A quantum dot of 23 unit cubes in three layers

Layer 1:
· A B · ·
C D E · ·
F G H · ·

Layer 2:
· · · · ·
I J K L M
N O P · ·

Layer 3:
· · · · ·
· Q R S T
· U V W ·

Layers are stacked along z, with x to the right and y up the page. Bound the lowest eigenvalue λ of the continuum −∇² in the union of A to W, with ψ = 0 on its surface. Which shared faces matter most to the lower bound?

Bounds are rounded outwards (lower ones down, upper ones up). Gaps and losses come from the printed bounds.

Enlarging the dot lowers λ, so the enclosing 5×3×3 box gives λ ≥ π²(1/25 + 1/9 + 1/9) ≥ 2.588. The ball of the same volume 23, with a radius just under 1.7642, lies lower too (Faber–Krahn), so λ ≥ π²/1.7642² ≥ 3.171. Along a wall-to-wall chord of length ℓ, the kinetic energy is at least π²/ℓ² per unit probability. Summed over the axis-parallel chords through a point, 1/ℓ² is 1/9 + 1/9 + 1/9 = 1/3 in D, E, G and H; 1/25 + 1/9 + 1/4 = 361/900 in J and K; 1/16 + 1/9 + 1/4 = 61/144 in Q and R; 1/9 + 1/9 + 1/4 = 17/36 in O, P, U and V; 1/25 + 1/4 + 1/4 = 27/50 in I; 1/16 + 1/4 + 1/4 = 9/16 in S; and no less in A, B, C, F, L, M, N, T and W. So λ ≥ π²/3 ≥ 3.289.

A plane section, which costs at least its own lowest level (certified separately), can replace two of the chords. Each cube then pays for its section and for the chord normal to it.

normal | sections and their lower bounds | a cheapest cube | λ ≥
x | ADGJOQU, BEHKPRV 3.47; CFIN 4.93; LSW 9.58; MT 12.33 | J: 3.47 + π²/25 | 3.86
y | CDEIJKLMQRST 2.22; FGHNOPUVW 2.68; AB 12.33 | D: 2.22 + π²/9 | 3.31
z | ABCDEFGH 2.72; IJKLMNOP, QRSTUVW 3.49 | D: 2.72 + π²/9 | 3.81

The inscribed 3×2×2 box CDEFGHIJKNOP gives λ ≤ 11π²/18 ≤ 6.032. A better trial state mixes the normalized ground states of four boxes, each extended by zero: u₁ on CDEFGHIJKNOP (3×2×2, level 6.032), u₂ on DEGHJKOPQRUV (2×2×3, level 6.032), u₃ on JKLMQRST (4×1×2, level 12.96) and u₄ on ABDEGH (2×3×1, level 13.44). Where they overlap, (∫uᵢuⱼ, ∫∇uᵢ·∇uⱼ) is (0.656, 3.06) for u₁u₂; (0.0843, −0.0229) for u₁u₃; (0.394, 1.84) for u₁u₄; (0.291, 1.23) for u₂u₃; (0.290, 1.36) for u₂u₄. These are rounded to the safe side, and ψ = 10u₁ + 10u₂ + u₃ + u₄ has ∫ψ² ≥ 354.386 and ∫|∇ψ|² ≤ 1932.942, so λ ≤ 5.455.

Hersch's method gives each shared face its own number p, and adds p∫ψ² over that face to the energy on one side and −p∫ψ² on the other, which changes nothing in total. Each cube then separates into intervals with these Robin coefficients at their ends (∞ at walls), and λ is at least the lowest cube's level. The table gives each interval's two coefficients and its ground state, with rounded constants and coordinates measured within the cube, and adds up the exact levels, each rounded down.

cube | x ends: ground state | y | z | level ≥
A | (∞, 0.6): sin(1.88x) | (−2.9, ∞): sinh(2.88(1−y)) | (∞, ∞): sin(πz) | 3.53 − 8.31 + 9.86 = 5.08
B | (−0.6, ∞): sin(1.05(1−x)) | (−2.5, ∞): sinh(2.46(1−y)) | (∞, ∞): sin(πz) | 1.10 − 6.08 + 9.86 = 4.88
C | (∞, −0.9): sin(0.542x) | (0.1, ∞): sin(1.63(1−y)) | (∞, −0.3): sin(1.35z) | 0.29 + 2.66 + 1.82 = 4.77
D | (0.9, 0.4): cos(1.06x − 0.70) | (0.1, 2.9): sin(1.25(1−y) + 0.41) | (∞, −0.2): sin(1.43z) | 1.12 + 1.55 + 2.05 = 4.72
E | (−0.4, ∞): sin(1.26(1−x)) | (0.2, 2.5): sin(1.26(1−y) + 0.47) | (∞, −0.4): sin(1.26z) | 1.59 + 1.58 + 1.59 = 4.76
F | (∞, −0.6): sin(1.05x) | (∞, −0.1): sin(1.50y) | (∞, −0.4): sin(1.26z) | 1.10 + 2.26 + 1.59 = 4.95
G | (0.6, 0.4): cos(0.956x − 0.56) | (∞, −0.1): sin(1.50y) | (∞, −0.4): sin(1.26z) | 0.91 + 2.26 + 1.59 = 4.76
H | (−0.4, ∞): sin(1.26(1−x)) | (∞, −0.2): sin(1.43y) | (∞, −0.6): sin(1.05z) | 1.59 + 2.05 + 1.10 = 4.74
I | (∞, −1.3): sinh(0.978x) | (0.1, ∞): sin(1.63(1−y)) | (0.3, ∞): sin(1.74(1−z)) | −0.96 + 2.66 + 3.03 = 4.73
J | (1.3, 0.3): cos(1.12x − 0.86) | (0, ∞): cos(πy/2) | (0.2, 1.1): cos(1.02z − 0.19) | 1.25 + 2.46 + 1.03 = 4.74
K | (−0.3, 2.7): sin(0.927(1−x) + 0.33) | (0.3, ∞): sin(1.74(1−y)) | (0.4, 0.6): cos(0.956z − 0.40) | 0.85 + 3.03 + 0.91 = 4.79
L | (−2.7, 2.2): cosh(2.70(1−x) + 1.1) | (∞, ∞): sin(πy) | (∞, −0.1): sin(1.50z) | −7.31 + 9.86 + 2.26 = 4.81
M | (−2.2, ∞): sinh(2.14(1−x)) | (∞, ∞): sin(πy) | (∞, −1.1): sinh(0.553z) | −4.58 + 9.86 − 0.31 = 4.97
N | (∞, −1.2): sinh(0.790x) | (∞, −0.1): sin(1.50y) | (0.4, ∞): sin(1.79(1−z)) | −0.63 + 2.26 + 3.20 = 4.83
O | (1.2, 0.2): cos(1.04x − 0.85) | (∞, 0): sin(πy/2) | (0.4, 1.1): cos(1.12z − 0.34) | 1.09 + 2.46 + 1.25 = 4.80
P | (−0.2, ∞): sin(1.43(1−x)) | (∞, −0.3): sin(1.35y) | (0.6, 0.4): cos(0.956z − 0.56) | 2.05 + 1.82 + 0.91 = 4.78
Q | (∞, 0.1): sin(1.63x) | (0, ∞): cos(πy/2) | (−1.1, ∞): sinh(0.553(1−z)) | 2.66 + 2.46 − 0.31 = 4.81
R | (−0.1, 1.4): sin(0.892(1−x) + 0.57) | (0.2, ∞): sin(1.69(1−y)) | (−0.6, ∞): sin(1.05(1−z)) | 0.79 + 2.85 + 1.10 = 4.74
S | (−1.4, 3): sinh(1.33(1−x) + 0.47) | (1, ∞): sin(2.03(1−y)) | (0.1, ∞): sin(1.63(1−z)) | −1.76 + 4.11 + 2.66 = 5.01
T | (−3, ∞): sinh(2.98(1−x)) | (∞, ∞): sin(πy) | (1.1, ∞): sin(2.06(1−z)) | −8.91 + 9.86 + 4.24 = 5.19
U | (∞, 0.1): sin(1.63x) | (∞, 0): sin(πy/2) | (−1.1, ∞): sinh(0.553(1−z)) | 2.66 + 2.46 − 0.31 = 4.81
V | (−0.1, 2.3): sin(1.05(1−x) + 0.43) | (∞, −0.2): sin(1.43y) | (−0.4, ∞): sin(1.26(1−z)) | 1.09 + 2.05 + 1.59 = 4.73
W | (−2.3, ∞): sinh(2.25(1−x)) | (∞, −1): y | (∞, ∞): sin(πz) | −5.06 + 9.86 = 4.80

Hence λ ≥ 4.72, set by D, which beats the planes' 3.86. Subdividing tightens this. Each row below uses the optimal p on its grid for the lower bound, and Rayleigh–Ritz with piecewise triquadratic functions for the upper one. Graded parts grow as 1:3:5 from both ends.

parts per side | numbers p | functions | lower | upper | gap/upper | time
1 | 39 | 85 | 4.79 | 5.09 | 5.9% | 20 ms
2 equal | 432 | 1035 | 4.88 | 5.03 | 3.0% | 90 ms
4 equal | 3936 | 9943 | 4.945 | 5.015 | 1.4% | 1.5 s
4 graded | 3936 | 9943 | 4.961 | 5.011 | 1.0% | 1.5 s
6 graded | 13824 | 35555 | 4.982 | 5.008 | 0.52% | 21 s

The undivided cubes give 4.791 with optimal p. Here one face at a time is held at p = 0, a plain Neumann cut, and the others are re-optimized.

face | size of its best p | λ ≥ | loss
A–D | 2.95 | 4.629 | 0.162
K–L | 2.72 | 4.641 | 0.150
I–J | 1.25 | 4.663 | 0.128
O–U | 1.16 | 4.674 | 0.117
N–O | 1.22 | 4.676 | 0.115
J–Q | 1.13 | 4.683 | 0.108
B–E | 2.52 | 4.729 | 0.062
C–D | 0.92 | 4.743 | 0.048
V–W | 2.26 | 4.752 | 0.039
G–O | 0.45 | 4.758 | 0.033
R–S | 1.48 | 4.762 | 0.029
K–R | 0.51 | 4.767 | 0.024
H–P | 0.59 | 4.769 | 0.022
F–G | 0.69 | 4.769 | 0.022

No other face costs more than the last row. The largest p, 3.06 at S–T, isn't the most needed: its two cubes hold 0.2% of the best trial state, and those of A–D hold 9.6%.